At which order in the interaction does each density-matrix bound fail? Protonated hydrogen cyanide (HCNH⁺), (8e, 8o)

The model geometry is linear, with these bond lengths in Å: C–N 1.14; C–H1 1.10; N–H2 1.02. H is the Coulomb Hamiltonian of 8 electrons in the 8 active orbitals of a ¹A₁ CASSCF/def2-SVP solution, with 3 inner orbitals (3 a₁) kept full. The orbitals listed are the canonical Hartree–Fock orbitals of this H. This finite model is defined by its integrals in double precision, and its lower bounds say nothing about the continuum.

Orbitals (C2v labels; main atomic weights):
1 (a₁): σ(C–N); N 2p 37%, C 2s 28%, N 2s 18%
2 (a₁): σ(C–H1); C 2p 42%, H1 1s 33%
3 (b₁), 4 (b₂): π(C–N); N 2p 62%, C 2p 37%
5 (b₁), 6 (b₂): π*(C–N); C 2p 60%, N 2p 37%
7 (a₁): σ*(C–H1); H1 1s 49%, C 2s 39%
8 (a₁): σ*(C–N); C 2p 38%, N 2s 27%, N 2p 12%

The determinant Φ with occupations |22220000⟩ lies at −93.0856 hartree. E is H's lowest singlet eigenvalue, in millihartree (mEh) from there, and −E will be called the correlation energy. Now let F be Φ's Fock operator and H(λ) = F + λ(H − F), with integrals again in double precision. E(λ) is its lowest singlet eigenvalue minus ⟨Φ|H(λ)|Φ⟩. How do the lower bounds on E(λ)/λ² depend on λ?

Energy bounds are rounded outwards (lower ones down, upper ones up). The gaps and percentages that follow come from the printed numbers.

⟨H⟩ is linear in the one- and two-electron density matrices (the moments), so its minimum under conditions that every state obeys is a lower bound, here certified in interval arithmetic. The minimizing moments are called the optimum. With annihilators a, occupations n = a†a and their total N, ⟨B†B⟩ ≥ 0 for any linear combination B of monomials aa (D), a†a† (Q) or a†a (G). For aaa (T1) or a†aa (T2), the three-electron terms cancel in ⟨B†B + BB†⟩ ≥ 0. The moments are spin-invariant, and obey the sum rules ⟨X(N − 8)⟩ = ⟨XS_z⟩ = 0 for X = 1 or a†a.

The orbital energies are −1462, −1059, −840, −840, 34, 34, 272, 947 mEh. As λ → 0, E/λ² tends to the MP2 energy. In it, moving electrons i,j → a,b gives −c(x² + y² − xy)/Δ, with the repulsion integrals x = (i,a|j,b) and y = (i,b|j,a), the rise Δ in orbital energies, and c = 1, 2 or 4 orderings of the indices. The largest terms are:
3,4 → 5,6: (3,5|4,6) = 136 and (3,6|4,5) = 16, so −4×(136² + 16² − 136×16)/1748 = −37.9
3,3 → 5,5: (3,5|3,5) = 169, so −169²/1748 = −16.3
4,4 → 6,6: (4,6|4,6) = 169, so −169²/1748 = −16.3
1,3 → 5,8: (1,5|3,8) = 27 and (1,8|3,5) = 105, so −4×(27² + 105² − 27×105)/3283 = −10.9
1,4 → 6,8: (1,6|4,8) = 27 and (1,8|4,6) = 105, so −4×(27² + 105² − 27×105)/3283 = −10.9
2,2 → 7,7: (2,7|2,7) = 136, so −136²/2662 = −6.9
1,3 → 5,7: (1,5|3,7) = −24 and (1,7|3,5) = −66, so −4×(24² + 66² − 24×66)/2608 = −5.1
From unrounded integrals, all terms add up to −131.64 (uncertified).

Bounds on E/λ², from above by the numerically exact full-CI state Ψ, with each gap as a share of that correlation energy. Pauli caps each spin orbital at one electron, and – was not solved.
λ | weight of Φ | upper | D+Pauli | DQ | DG | DQG | DQG+T1 | DQG+T1+T2
1/32 | 0.99994 | −131.748 | −40819 (30883%) | −650 (393%) | −144.63 (9.8%) | −138.74 (5.3%) | −133.304 (1.2%) | –
1/16 | 0.99976 | −131.866 | −21622 (16297%) | −651 (394%) | −144.90 (9.9%) | −138.97 (5.4%) | −133.442 (1.2%) | –
1/8 | 0.9990 | −132.1414 | −12001 (8982%) | −653 (394%) | −145.51 (10%) | −139.49 (5.6%) | −133.778 (1.2%) | −132.1446 (0.0024%)
1/4 | 0.9961 | −132.8509 | −7137 (5272%) | −660 (397%) | −147.01 (11%) | −140.82 (6.0%) | −134.688 (1.4%) | −132.8713 (0.015%)
1/2 | 0.9840 | −135.0091 | −4592 (3301%) | −693 (413%) | −151.20 (12%) | −144.66 (7.1%) | −137.57 (1.9%) | −135.1437 (0.10%)
1 | 0.924 | −143.842 | −3143 (2085%) | −806 (460%) | −166.3 (16%) | −158.71 (10%) | −149.36 (3.8%) | −144.773 (0.65%)
2 | 0.177 | −240.14 | −2217 (823%) | −1444 (501%) | −269.9 (12%) | −261.3 (8.8%) | −250.05 (4.1%) | −242.60 (1.0%)
−1/2 | 0.9849 | −131.4788 | −6479 (4828%) | −664 (405%) | −143.29 (9.0%) | −138.45 (5.3%) | −133.89 (1.8%) | −131.5661 (0.066%)
−1 | 0.935 | −134.247 | −3947 (2840%) | −737 (449%) | −148.31 (10%) | −143.89 (7.2%) | −139.98 (4.3%) | −134.858 (0.46%)
seconds at λ = 1 | – | – | 0.07 | 0.1 | 0.1 | 0.2 | 0.3 | 2.1

If a gap in E goes as λᵖ, then doubling λ multiplies the gap in E/λ² by 2ᵖ⁻².
conditions | λ | p
D+Pauli | 1/32 to 1/16 | 2 + log₂(21490.134/40687.252) = 1.1
DQ | 1/32 to 1/16 | 2 + log₂(519.134/518.252) = 2.0
DG | 1/32 to 1/16 | 2 + log₂(13.034/12.882) = 2.0
DQG | 1/32 to 1/16 | 2 + log₂(7.104/6.992) = 2.0
DQG+T1 | 1/32 to 1/16 | 2 + log₂(1.576/1.556) = 2.0
DQG+T1+T2 | 1/8 to 1/4 | 2 + log₂(0.0204/0.0032) = 4.7
To judge by these couplings: D+Pauli fails already at first order; DQ, DG, DQG and DQG+T1 get the second-order (MP2) term wrong; DQG+T1+T2 has an error that falls much faster than λ².

An eigenvalue is the least value of a condition's mean square over B with coefficients of norm 1. These are uncertified, like the moments below (– if above −10⁻⁵).
λ | 1/8 | 1/4 | 1/2 | 1 | 2 | −1/2 | −1
G at the DQ optimum | −0.035 | −0.14 | −0.48 | −1.5 | −3.0 | −0.39 | −1.2
T1 at the DQG optimum | −0.00006 | −0.00025 | −0.0012 | −0.0069 | −0.053 | −0.00068 | −0.0027
T2 at the DQG optimum | −0.00009 | −0.00039 | −0.0018 | −0.0096 | −0.092 | −0.0012 | −0.0047

At λ = 1/4, the DQ optimum violates G, for example on orbital 2 [σ(C–H1)]. For B = a†₂↑a₂↓, B†B = (1−n₂↑)n₂↓ = n₂↓ − n₂↑n₂↓ has the rounded mean 0.000 in Ψ, but −0.004 in that optimum.

At λ = 1/4, the DQG optimum violates T1, for example on orbitals 2 [σ(C–H1)], 3 [π(C–N)], 5 [π*(C–N)], 7 [σ*(C–H1)] and 8 [σ*(C–N)]. Take B₁ = a₈↓a₇↑a₃↑ and B₂ = a₇↑a₅↑a₂↓ (braces are anticommutators).
rounded mean of | Ψ | DQG
{B₁†, B₁} = n₃↑n₇↑n₈↓ + (1−n₃↑)(1−n₇↑)(1−n₈↓) = 1 − n₃↑ − n₇↑ − n₈↓ + n₃↑n₇↑ + n₃↑n₈↓ + n₇↑n₈↓ | 0.00143 | 0.00138
{B₂†, B₂} = n₂↓n₅↑n₇↑ + (1−n₂↓)(1−n₅↑)(1−n₇↑) | 0.00014 | 0.00002
{B₁†, B₂} = −[n₇↑ + (1−n₇↑)]a†₃↑a†₈↓a₅↑a₂↓ = −a†₃↑a†₈↓a₅↑a₂↓ | −0.00032 | −0.00036
In the last column the cross term's size exceeds the Cauchy–Schwarz limit √(0.00138×0.00002) = 0.00017. For B = B₁ + 3B₂, ⟨B†B + BB†⟩ = 0.00138 + 9×0.00002 − 6×0.00036 = −0.00060, against 0.00077 in Ψ.

At λ = 2, the DQ optimum violates G, for example on orbitals 1 [σ(C–N)] and 2 [σ(C–H1)]. For B = a†₁↑a₂↓, B†B = (1−n₁↑)n₂↓ = n₂↓ − n₁↑n₂↓ has the mean 0.079 in Ψ, but −1.118 in that optimum.

At λ = 2, the DQG optimum violates T1, for example on orbitals 3, 4 [π(C–N)] and 5 [π*(C–N)]. Take B₁ = a₅↓a₅↑a₄↑ and B₂ = a₄↑a₃↓a₃↑.
rounded mean of | Ψ | DQG
{B₁†, B₁} = n₄↑n₅↑n₅↓ + (1−n₄↑)(1−n₅↑)(1−n₅↓) = 1 − n₄↑ − n₅↑ − n₅↓ + n₄↑n₅↑ + n₄↑n₅↓ + n₅↑n₅↓ | 0.330 | 0.454
{B₂†, B₂} = n₃↑n₃↓n₄↑ + (1−n₃↑)(1−n₃↓)(1−n₄↑) | 0.342 | 0.182
{B₁†, B₂} = [n₄↑ + (1−n₄↑)]a†₅↑a†₅↓a₃↓a₃↑ = a†₅↑a†₅↓a₃↓a₃↑ | −0.321 | −0.304
In the last column the cross term's size exceeds the Cauchy–Schwarz limit √(0.454×0.182) = 0.287. For B = 2B₁ + 3B₂, ⟨B†B + BB†⟩ = 4×0.454 + 9×0.182 − 12×0.304 = −0.194, against 0.546 in Ψ.

At λ = −1, the DG optimum violates Q, for example on orbitals 2 [σ(C–H1)], 3 [π(C–N)] and 5 [π*(C–N)]. Take B₁ = a†₅↑a†₅↓, B₂ = a†₃↑a†₃↓ and B₃ = a†₂↑a†₂↓.
rounded mean of | Ψ | DG
B₁†B₁ = (1−n₅↑)(1−n₅↓) = 1 − n₅↑ − n₅↓ + n₅↑n₅↓ | 0.9567 | 0.9534
B₂†B₂ = (1−n₃↑)(1−n₃↓) = 1 − n₃↑ − n₃↓ + n₃↑n₃↓ | 0.0092 | 0.0102
B₃†B₃ = (1−n₂↑)(1−n₂↓) = 1 − n₂↑ − n₂↓ + n₂↑n₂↓ | 0.0025 | 0.0034
B₁†B₂ = a₅↓a₅↑a†₃↑a†₃↓ = a†₃↑a†₃↓a₅↓a₅↑ | 0.0907 | 0.1012
B₁†B₃ = a₅↓a₅↑a†₂↑a†₂↓ = a†₂↑a†₂↓a₅↓a₅↑ | 0.0134 | 0.0348
B₂†B₃ = a₃↓a₃↑a†₂↑a†₂↓ = a†₂↑a†₂↓a₃↓a₃↑ | 0.0017 | 0.0005
For B = B₁ − 6B₂ − 4B₃, the last column gives ⟨B†B⟩ = 0.9534 + 36×0.0102 + 16×0.0034 − 12×0.1012 − 8×0.0348 + 48×0.0005 = −0.0938, against 0.2139 in Ψ.

The DQ gap is 29 times the DG gap with repulsion (λ = 1), and 43 times it with attraction (λ = −1).